A quantum dot of ten unit cubes in three layers

Layer 1:
· · A ·
· · B ·
· · · ·

Layer 2:
· C D ·
· E F G
H I · ·

Layer 3:
· · J ·
· · · ·
· · · ·

Layers are stacked along z, with x to the right and y up the page. Bound the lowest eigenvalue λ of the continuum −∇² in the union of A to J, with ψ = 0 on its surface. Where is the coarse lower bound's slack?

Bounds are rounded outwards (lower ones down, upper ones up). Gaps come from the printed bounds.

Enlarging the dot lowers λ, so the enclosing 4×3×3 box gives λ ≥ π²(1/16 + 1/9 + 1/9) ≥ 2.810. The ball of the same volume 10, with a radius just under 1.3366, lies lower too (Faber–Krahn), so λ ≥ π²/1.3366² ≥ 5.524. Along a wall-to-wall chord of length ℓ, the kinetic energy is at least π²/ℓ² per unit probability. Summed over the axis-parallel chords through a point, 1/ℓ² is 1/9 + 1/4 + 1/4 = 11/18 in D and F; 1/9 + 1/9 + 1 = 11/9 in E; 1/9 + 1/4 + 1 = 49/36 in A, C and I; 1/4 + 1/4 + 1 = 3/2 in B; 1/9 + 1 + 1 = 19/9 in G and J; 1/4 + 1 + 1 = 9/4 in H. So λ ≥ 11π²/18 ≥ 6.031.

A plane section, which costs at least its own lowest level (certified separately), can replace two of the chords. Each cube then pays for its section and for the chord normal to it.

normal | sections and their lower bounds | a cheapest cube | λ ≥
x | ABDFJ 4.69; CEI 10.96; G, H 19.73 | F: 4.69 + π²/9 | 5.78
y | ACDJ, BEFG 8.10; HI 12.33 | C: 8.10 + π²/9 | 9.19
z | CDEFGHI 4.45; AB 12.33; J 19.73 | D: 4.45 + π²/9 | 5.54

The inscribed 1×2×2 box ABDF gives λ ≤ 3π²/2 ≤ 14.81. A better trial state mixes the normalized ground states of four boxes, each extended by zero: u₁ on ABDF (1×2×2, level 14.81), u₂ on CDEF (2×2×1, level 14.81), u₃ on ADJ (1×1×3, level 20.84) and u₄ on EFG (3×1×1, level 20.84). Where they overlap, (∫uᵢuⱼ, ∫∇uᵢ·∇uⱼ) is (0.360, 2.67) for u₁u₂; (0.486, 6.54) for u₁u₃ and u₂u₄; (0.258, 1.56) for u₁u₄ and u₂u₃. These are rounded to the safe side, and ψ = 5u₁ + 5u₂ + u₃ + u₄ has ∫ψ² ≥ 84.88 and ∫|∇ψ|² ≤ 1077.68, so λ ≤ 12.70.

Hersch's method gives each shared face its own number p, and adds p∫ψ² over that face to the energy on one side and −p∫ψ² on the other, which changes nothing in total. Each cube then separates into intervals with these Robin coefficients at their ends (∞ at walls), and λ is at least the lowest cube's level. The table gives each interval's two coefficients and its ground state, with rounded constants and coordinates measured within the cube, and adds up the exact levels, each rounded down.

cube | x ends: ground state | y | z | level ≥
A | (∞, ∞): sin(πx) | (−0.2, ∞): sin(1.43(1−y)) | (∞, −1.5): sinh(1.29z) | 9.86 + 2.05 − 1.66 = 10.25
B | (∞, ∞): sin(πx) | (∞, 0.2): sin(1.69y) | (∞, −1.7): sinh(1.55z) | 9.86 + 2.85 − 2.42 = 10.29
C | (∞, −1.7): sinh(1.55x) | (0.2, ∞): sin(1.69(1−y)) | (∞, ∞): sin(πz) | −2.42 + 2.85 + 9.86 = 10.29
D | (1.7, ∞): sin(2.22(1−x)) | (−0.1, ∞): sin(1.50(1−y)) | (1.5, 3): sin(1.75(1−z) + 0.53) | 4.94 + 2.26 + 3.06 = 10.26
E | (∞, −1.1): sinh(0.553x) | (2.4, −0.2): sin(0.982y + 0.39) | (∞, ∞): sin(πz) | −0.31 + 0.96 + 9.86 = 10.51
F | (1.1, 3): sin(1.65(1−x) + 0.50) | (∞, 0.1): sin(1.63y) | (1.7, ∞): sin(2.22(1−z)) | 2.73 + 2.66 + 4.94 = 10.33
G | (−3, ∞): sinh(2.98(1−x)) | (∞, ∞): sin(πy) | (∞, ∞): sin(πz) | −8.91 + 9.86 + 9.86 = 10.81
H | (∞, −3): sinh(2.98x) | (∞, ∞): sin(πy) | (∞, ∞): sin(πz) | −8.91 + 9.86 + 9.86 = 10.81
I | (3, ∞): sin(2.46(1−x)) | (∞, −2.4): sinh(2.36y) | (∞, ∞): sin(πz) | 6.03 − 5.56 + 9.86 = 10.33
J | (∞, ∞): sin(πx) | (∞, ∞): sin(πy) | (−3, ∞): sinh(2.98(1−z)) | 9.86 + 9.86 − 8.91 = 10.81

Hence λ ≥ 10.25, set by A, which beats the planes' 9.19. Subdividing tightens this. Each row below uses the optimal p on its grid for the lower bound, and Rayleigh–Ritz with piecewise triquadratic functions for the upper one. Graded parts grow as 1:3:5 from both ends.

parts per side | numbers p | functions | lower | upper | gap/upper | time
1 | 11 | 23 | 10.34 | 11.69 | 12% | 10 ms
2 equal | 164 | 375 | 10.57 | 11.46 | 7.8% | 30 ms
4 equal | 1616 | 3983 | 10.91 | 11.35 | 3.9% | 0.2 s
4 graded | 1616 | 3983 | 11.03 | 11.33 | 2.6% | 0.3 s
6 graded | 5796 | 14663 | 11.15 | 11.31 | 1.4% | 1.9 s

With undivided cubes, the best p makes all 10 levels equal, and their Lagrange multipliers act as probabilities. On the best trial state the 10 inequalities have a total slack of 11.31 − 10.34 ≈ 0.97. The shares, uncertified, are:

cube | multiplier | trial probability | slack
F | 32.6% | 33.4% | 39.2%
D | 31.2% | 32.6% | 38.0%
E | 9.1% | 8.7% | 6.5%
C | 8.2% | 8.2% | 3.4%
B | 8.5% | 8.0% | 3.4%
A | 6.8% | 7.2% | 2.9%
G, J (each) | 1.6% | 0.9% | 2.9%
I | 0.4% | 0.1% | 0.8%
H | <0.1% | <0.1% | <0.1%